BH₃⁷⁺ as a long rectangle: a lower bound from the local energy, built term by term

An electron moves around these fixed nuclei, with positions (x, y, z) in bohr:
  1: charge 5 at (0.019, 0.009, 0)
  2: charge 1 at (0.019, −0.591, 0)
  3: charge 1 at (−1.181, 0.009, 0)
  4: charge 1 at (−1.181, −0.591, 0)
E is the ground-state energy. In atomic units, without the constant repulsion between the nuclei, H = −∇²/2 + V, where V is the sum over the nuclei of −(charge)/(distance from the nucleus). Write Δ for ∇².
A variational calculation with many Gaussians gives E ≈ −15.766 (computed). The task is to prove a lower bound without a basis set.

Terms that are alike share a coefficient, and are written as sums:
  Σ is over all the nuclei
  Σ_A is over nucleus 1
  Σ_B is over nucleus 2
  Σ_C is over nucleus 3
  Σ_D is over nucleus 4
  Σ_K is over the pair (1, 2), 0.60 apart
  Σ_M is over the pair (1, 3), 1.2 apart
  Σ_N is over the pair (2, 4), 1.2 apart
  Σ_O is over the pair (1, 4), 1.3 apart
  Σ_P is over the pair (2, 3), 1.3 apart
Inside a sum, a is the electron's distance from the first nucleus and b from the second. So |∇a| = 1 and Δa = 2/a, and c = ∇a·∇b is the cosine of the angle between the directions to the two nuclei. Also r² = x² + y² + z².

The local energy of φ = exp(−S) is
  W = Hφ/φ = V + ΔS/2 − |∇S|²/2.
For any state ψ, integration by parts gives ⟨ψ|H − W|ψ⟩ = ∫|∇ψ − ψ∇φ/φ|²/2 ≥ 0, so E ≥ inf W (Barta's inequality). Here S must be finite inside the region. It may have cusps, but no kink across a surface, which would add a delta function to W. W is concave in the coefficients of S, so optimizing them is a convex problem with one constraint for each configuration, and only a few constraints are active. Adding a multiple of f to S changes W at the rate Δf/2 − ∇S·∇f. It can raise the best bound by at most its coefficient times the sum of these rates, weighted by the active constraints' Lagrange multipliers. Limits are for ε → 0⁺. Where W diverges, the constraint is that its leading coefficient is not negative, and the rates are those of that coefficient. The rates use the printed coefficients. Multipliers and optimized values are only computed. The multipliers add up to 1, apart from those where W diverges, and negligible ones are left out. “Proved” means that W ≥ the bound was verified for all configurations by interval arithmetic on boxes, with 1/r as a coordinate far away, and with each pole bounded through its coefficient. Proved bounds are rounded down, and the gaps and their percentages come from the bounds and E as printed.

Start with S = α Σ_A(a) + β Σ_B(a) + γ Σ_C(a) + δ Σ_D(a), a product of orbitals on all the nuclei. W's poles at the nuclei must not be negative, so α ≥ 5, β ≥ 1, γ ≥ 1 and δ ≥ 1. But far away all the ∇a are parallel, so |∇S|² tends to at least 64, and the best bound is only −32. S needs each cusp only near its own nucleus.

Each new term comes from a scan of simple ones, with additive constants sized from the variational calculation. Every candidate in turn is added, with all the coefficients roughly optimized, and one is picked by how close its bound comes to the computed E, with a penalty for a long formula. The other candidates shown are sampled afterwards, favouring those that gain, but leaving out any that beat it or nearly tie. Pairs of the candidates shown are tried too, though some may be skipped. A pair is kept only if it looks clearly better than those tried that include the term picked and have no tiny coefficient. The search also tries dropping a term that it added earlier. These tries are reported only when they are adopted.

Round 1. About 440 candidates are tried for a term ηf, including these:
  f = ln(10 Σ_A(exp(−2.5a)) + Σ_B(exp(−2.5a)) + Σ_C(exp(−2.5a)) + Σ_D(exp(−2.5a))).
  f = Σ_M(1/(a + b)), Δf = Σ_M(−2/(a(a + b)²) − 2/(b(a + b)²) + 4(1 + c)/(a + b)³).
  f = Σ_N(ln(0.2 + ab)), Δf = Σ_N(2a/(b(0.2 + ab)) + 2b/(a(0.2 + ab)) + 2c/(0.2 + ab) − a²/(0.2 + ab)² − b²/(0.2 + ab)² − 2abc/(0.2 + ab)²).
  f = x²/(0.02 + r²), Δf = 2/(0.02 + r²) − 14x²/(0.02 + r²)² + 8r²x²/(0.02 + r²)³.
  f = Σ_K(1/(a² + b²)), Δf = Σ_K(−12/(a² + b²)² + 8a²/(a² + b²)³ + 8b²/(a² + b²)³ + 16abc/(a² + b²)³).
  f = Σ_N(ln(0.05 + ab)), Δf = Σ_N(2a/(b(0.05 + ab)) + 2b/(a(0.05 + ab)) + 2c/(0.05 + ab) − a²/(0.05 + ab)² − b²/(0.05 + ab)² − 2abc/(0.05 + ab)²).
  f = ln(Σ_A(exp(−5a)) + Σ_B(exp(−5a)) + 1.5 Σ_C(exp(−5a)) + Σ_D(exp(−5a))).
With all the coefficients optimized again:
  f | best η | bound
  ln(10 Σ_A(exp(−2.5a)) + Σ_B(exp(−2.5a)) + Σ_C(exp(−2.5a)) + Σ_D(exp(−2.5a))) | −1.3 | −15.94
  Σ_M(1/(a + b)) | −0.36 | −28.43
  Σ_N(ln(0.2 + ab)) | 0.35 | −24.39
  x²/(0.02 + r²) | no gain (meaning under about 1% of what is left to gain)
  Σ_K(1/(a² + b²)) | no gain
  Σ_N(ln(0.05 + ab)) | 0.084 | −26.06
  ln(Σ_A(exp(−5a)) + Σ_B(exp(−5a)) + 1.5 Σ_C(exp(−5a)) + Σ_D(exp(−5a))) | −0.23 | −16.24
Keep ln(10 Σ_A(exp(−2.5a)) + Σ_B(exp(−2.5a)) + Σ_C(exp(−2.5a)) + Σ_D(exp(−2.5a))), so that S = α Σ_A(a) + β Σ_B(a) + γ Σ_C(a) + δ Σ_D(a) + η ln(10 Σ_A(exp(−2.5a)) + Σ_B(exp(−2.5a)) + Σ_C(exp(−2.5a)) + Σ_D(exp(−2.5a))).
With η = −1.3, δ = 0.09, γ = −0.05, β = 0.022 and α = 1.887, E ≥ −15.942 is proved, which leaves a gap of 0.18 to the computed E.
At the optimum, the active constraints are:
  (1) (−0.06, −0.17, 0.23), 0.30 from nucleus 1: multiplier 0.586
  (2) (0.06, 0.14, 0), 0.14 from nucleus 1: multiplier 0.41
  (3) (0.02, −0.63, 0), 0.039 from nucleus 2: multiplier 0.004

Round 2. About 440 candidates are tried for a term ζf, including these:
  f = Σ_K(ln(a + b)), Δf = Σ_K(2/(a(a + b)) + 2/(b(a + b)) − 2(1 + c)/(a + b)²).
  f = x²/(0.2 + r²)², Δf = 2/(0.2 + r²)² − 28x²/(0.2 + r²)³ + 24r²x²/(0.2 + r²)⁴.
  f = Σ_K(a/(a + b)), Δf = Σ_K(2/(a(a + b)) − 2(2 + c)/(a + b)² − 2a/(b(a + b)²) + 4a(1 + c)/(a + b)³).
  f = Σ_P((a − b)²/(a + b)²), Δf = Σ_P(4(a − b)/(a(a + b)²) − 4(a − b)/(b(a + b)²) + 4(1 − c)/(a + b)² − 4(a − b)²/(a(a + b)³) − 4(a − b)²/(b(a + b)³) + 12(1 + c)(a − b)²/(a + b)⁴).
  f = Σ_O(ln(0.2 + ab)), Δf = Σ_O(2a/(b(0.2 + ab)) + 2b/(a(0.2 + ab)) + 2c/(0.2 + ab) − a²/(0.2 + ab)² − b²/(0.2 + ab)² − 2abc/(0.2 + ab)²).
  f = Σ_K(a/(1 + b)), Δf = Σ_K(2/(a(1 + b)) − 2a/(b(1 + b)²) − 2c/(1 + b)² + 2a/(1 + b)³).
With all the coefficients optimized again:
  f | rates at (1), (2), (3) | weighted sum | best ζ | bound
  Σ_K(ln(a + b)) | −0.36, −4.4, 21 | −1.9 | −0.051 | −15.861
  x²/(0.2 + r²)² | 9.7, 13, 2.8 | 11 | 0.00046 | −15.936
  Σ_K(a/(a + b)) | −2.7, 0.91, −25 | −1.3 | −0.051 | −15.892
  Σ_P((a − b)²/(a + b)²) | −0.21, 1.5, −49 | 0.30 | 0.11 | −15.915
  Σ_O(ln(0.2 + ab)) | −4.7, 0.82, −5.0 | −2.4 | −0.012 | −15.917
  Σ_K(a/(1 + b)) | −1.2, 1.1, −16 | −0.32 | −0.31 | −15.876
Keep Σ_K(ln(a + b)), so that S = α Σ_A(a) + β Σ_B(a) + γ Σ_C(a) + δ Σ_D(a) + η ln(10 Σ_A(exp(−2.5a)) + Σ_B(exp(−2.5a)) + Σ_C(exp(−2.5a)) + Σ_D(exp(−2.5a))) + ζ Σ_K(ln(a + b)).
With ζ = −0.05, η = −1.27, δ = 0.01, γ = 0.027, β = 0.13 and α = 2.004, E ≥ −15.863 is proved, which leaves a gap of 0.097.
At the optimum, the active constraints are:
  (1) (−0.16, −0.08, 0.35), 0.40 from nucleus 1: multiplier 0.45
  (2) (0.08, 0.144, 0), 0.15 from nucleus 1: multiplier 0.34
  (3) (0.02, −0.2, 0), 0.21 from nucleus 1: multiplier 0.21
  (4) (0.019 + ε, 0.009, 0), on nucleus 1: εW → α − 2.43η + 1.67ζ − 5 (to three digits), multiplier 0.57
  (5) (0.019 + ε, −0.591, 0), on nucleus 2: εW → β − 0.754η + 1.67ζ − 1 (to three digits), multiplier 0.079

Round 3. About 440 candidates are tried for a term κf, including these:
  f = ln(Σ(exp(−4a))), for which, with m for the sum, ∇m = Σ((−4 exp(−4a))∇a), Δm = Σ((16 − 8/a) exp(−4a)) and Δf = Δm/m − |∇m|²/m².
  f = Σ_M((a − b)³), Δf = Σ_M(−6a²/b + 30a + 6b²/a − 30b − 12ac + 12bc).
  f = Σ_M(ln(a + b)), Δf = Σ_M(2/(a(a + b)) + 2/(b(a + b)) − 2(1 + c)/(a + b)²).
  f = Σ_C(ln(0.02 + a²)), Δf = Σ_C(6/(0.02 + a²) − 4a²/(0.02 + a²)²).
  f = z²/(0.02 + r²), Δf = 2/(0.02 + r²) − 14z²/(0.02 + r²)² + 8r²z²/(0.02 + r²)³.
  f = Σ_P(b/(1 + a)), Δf = Σ_P(2/(b(1 + a)) − 2b/(a(1 + a)²) − 2c/(1 + a)² + 2b/(1 + a)³).
  f = Σ_P(b/(0.3 + a)), Δf = Σ_P(2/(b(0.3 + a)) − 2b/(a(0.3 + a)²) − 2c/(0.3 + a)² + 2b/(0.3 + a)³).
With all the coefficients optimized again:
  f | rates at (1), (2), (3), (4), (5) | weighted sum | best κ | bound
  ln(Σ(exp(−4a))) | 9.76, −4.07, −2.58, −3.62, −3.62 | 0.12 | no gain
  Σ_M((a − b)³) | −10, 9.5, −4.3, 4.3, 0 | 0.28 | no gain
  Σ_M(ln(a + b)) | −1.1, −0.96, −0.52, 0.83, 0 | −0.46 | −0.073 | −15.832
  Σ_C(ln(0.02 + a²)) | 1.8, −3.5, −0.77, 0, 0 | −0.54 | −0.039 | −15.848
  z²/(0.02 + r²) | −10, 21, 17, 0, 0 | 6.2 | 0.00070 | −15.858
  Σ_P(b/(1 + a)) | 1.46, 0.604, −4.04, 0, −1.34 | −0.092 | −0.035 | −15.860
  Σ_P(b/(0.3 + a)) | 3.9, 3.4, −14, 0, −15 | −1.2 | −0.0076 | −15.858
Keep Σ_M(ln(a + b)), so that S = α Σ_A(a) + β Σ_B(a) + γ Σ_C(a) + δ Σ_D(a) + η ln(10 Σ_A(exp(−2.5a)) + Σ_B(exp(−2.5a)) + Σ_C(exp(−2.5a)) + Σ_D(exp(−2.5a))) + ζ Σ_K(ln(a + b)) + κ Σ_M(ln(a + b)).
With κ = −0.073, ζ = −0.04, η = −1.28, δ = 0.035, γ = 0.06, β = 0.1034 and α = 2.0232, E ≥ −15.834 is proved, which leaves a gap of 0.068.
At the optimum, the active constraints with the largest multipliers, apart from those where W diverges, are:
  (1) (−0.04, −0.16, 0.36), 0.40 from nucleus 1: multiplier 0.37
  (2) (−0.19, 0.16, 0), 0.26 from nucleus 1: multiplier 0.24
  (3) (0.12, 0.15, 0), 0.17 from nucleus 1: multiplier 0.13
  (4) (0.28, −0.12, 0), 0.29 from nucleus 1: multiplier 0.12

Round 4. About 440 candidates are tried for a term νf, including these:
  f = Σ_N(b/(0.1 + a)), Δf = Σ_N(2/(b(0.1 + a)) − 2b/(a(0.1 + a)²) − 2c/(0.1 + a)² + 2b/(0.1 + a)³).
  f = Σ_K(1/(a + b)), Δf = Σ_K(−2/(a(a + b)²) − 2/(b(a + b)²) + 4(1 + c)/(a + b)³).
  f = ln(Σ_A(exp(−4a)) + 0.2 Σ_B(exp(−4a)) + Σ_C(exp(−4a)) + Σ_D(exp(−4a))).
  f = Σ_N(b/(1 + a)), Δf = Σ_N(2/(b(1 + a)) − 2b/(a(1 + a)²) − 2c/(1 + a)² + 2b/(1 + a)³).
With all the coefficients optimized again:
  f | best ν | bound
  Σ_N(b/(0.1 + a)) | no gain
  Σ_K(1/(a + b)) | −0.023 | −15.821
  ln(Σ_A(exp(−4a)) + 0.2 Σ_B(exp(−4a)) + Σ_C(exp(−4a)) + Σ_D(exp(−4a))) | 0.11 | −15.811
  Σ_N(b/(1 + a)) | −0.018 | −15.831
Keep ln(Σ_A(exp(−4a)) + 0.2 Σ_B(exp(−4a)) + Σ_C(exp(−4a)) + Σ_D(exp(−4a))), so that S = α Σ_A(a) + β Σ_B(a) + γ Σ_C(a) + δ Σ_D(a) + η ln(10 Σ_A(exp(−2.5a)) + Σ_B(exp(−2.5a)) + Σ_C(exp(−2.5a)) + Σ_D(exp(−2.5a))) + ζ Σ_K(ln(a + b)) + κ Σ_M(ln(a + b)) + ν ln(Σ_A(exp(−4a)) + 0.2 Σ_B(exp(−4a)) + Σ_C(exp(−4a)) + Σ_D(exp(−4a))).
With ν = 0.108, κ = −0.07, ζ = −0.043, η = −1.672, δ = 0.022, γ = 0.062, β = 0.096 and α = 1.494, E ≥ −15.813 is proved, which leaves a gap of 0.047.
At the optimum, the active constraints with the largest multipliers, apart from those where W diverges, are:
  (1) (−0.06, −0.04, 0.34), 0.35 from nucleus 1: multiplier 0.34
  (2) (0.25, 0.01, 0), 0.23 from nucleus 1: multiplier 0.26
  (3) (−0.21, 0.11, 0), 0.25 from nucleus 1: multiplier 0.21
  (4) (0.05, −0.13, 0), 0.14 from nucleus 1: multiplier 0.13

Round 5. About 430 candidates are tried for a term τf, including these:
  f = x/(0.2 + r²), Δf = 8r²x/(0.2 + r²)³ − 10x/(0.2 + r²)².
  f = Σ_A(ln(0.1 + a)), Δf = Σ_A(2/(a(0.1 + a)) − 1/(0.1 + a)²).
  f = ln(Σ_A(exp(−5a)) + Σ_B(exp(−5a)) + Σ_C(exp(−5a)) + 5 Σ_D(exp(−5a))).
  f = Σ_O(a/(a + b)), Δf = Σ_O(2/(a(a + b)) − 2(2 + c)/(a + b)² − 2a/(b(a + b)²) + 4a(1 + c)/(a + b)³).
  f = Σ_O((a − b)²), Δf = Σ_O(12 − 4a/b − 4b/a − 4c).
  f = Σ_D(√(0.02 + a²)), Δf = Σ_D(3/√(0.02 + a²) − a²/((0.02 + a²)√(0.02 + a²))).
With all the coefficients optimized again:
  f | best τ | bound
  x/(0.2 + r²) | −0.00082 | −15.811
  Σ_A(ln(0.1 + a)) | 0.00058 | −15.810
  ln(Σ_A(exp(−5a)) + Σ_B(exp(−5a)) + Σ_C(exp(−5a)) + 5 Σ_D(exp(−5a))) | 0.014 | −15.800
  Σ_O(a/(a + b)) | no gain
  Σ_O((a − b)²) | no gain
  Σ_D(√(0.02 + a²)) | 0.92 | −15.811
Keep ln(Σ_A(exp(−5a)) + Σ_B(exp(−5a)) + Σ_C(exp(−5a)) + 5 Σ_D(exp(−5a))), so that S = α Σ_A(a) + β Σ_B(a) + γ Σ_C(a) + δ Σ_D(a) + η ln(10 Σ_A(exp(−2.5a)) + Σ_B(exp(−2.5a)) + Σ_C(exp(−2.5a)) + Σ_D(exp(−2.5a))) + ζ Σ_K(ln(a + b)) + κ Σ_M(ln(a + b)) + ν ln(Σ_A(exp(−4a)) + 0.2 Σ_B(exp(−4a)) + Σ_C(exp(−4a)) + Σ_D(exp(−4a))) + τ ln(Σ_A(exp(−5a)) + Σ_B(exp(−5a)) + Σ_C(exp(−5a)) + 5 Σ_D(exp(−5a))).
With τ = 0.014, ν = 0.096, κ = −0.07, ζ = −0.042, η = −1.724, δ = 0.022, γ = 0.0607, β = 0.091 and α = 1.386, E ≥ −15.801 is proved, which leaves a gap of 0.035.

In all, S = 1.386 Σ_A(a) + 0.091 Σ_B(a) + 0.0607 Σ_C(a) + 0.022 Σ_D(a) − 1.724 ln(10 Σ_A(exp(−2.5a)) + Σ_B(exp(−2.5a)) + Σ_C(exp(−2.5a)) + Σ_D(exp(−2.5a))) − 0.042 Σ_K(ln(a + b)) − 0.07 Σ_M(ln(a + b)) + 0.096 ln(Σ_A(exp(−4a)) + 0.2 Σ_B(exp(−4a)) + Σ_C(exp(−4a)) + Σ_D(exp(−4a))) + 0.014 ln(Σ_A(exp(−5a)) + Σ_B(exp(−5a)) + Σ_C(exp(−5a)) + 5 Σ_D(exp(−5a)))
gives E ≥ −15.801. The gap is 0.22% of the binding energy, −E.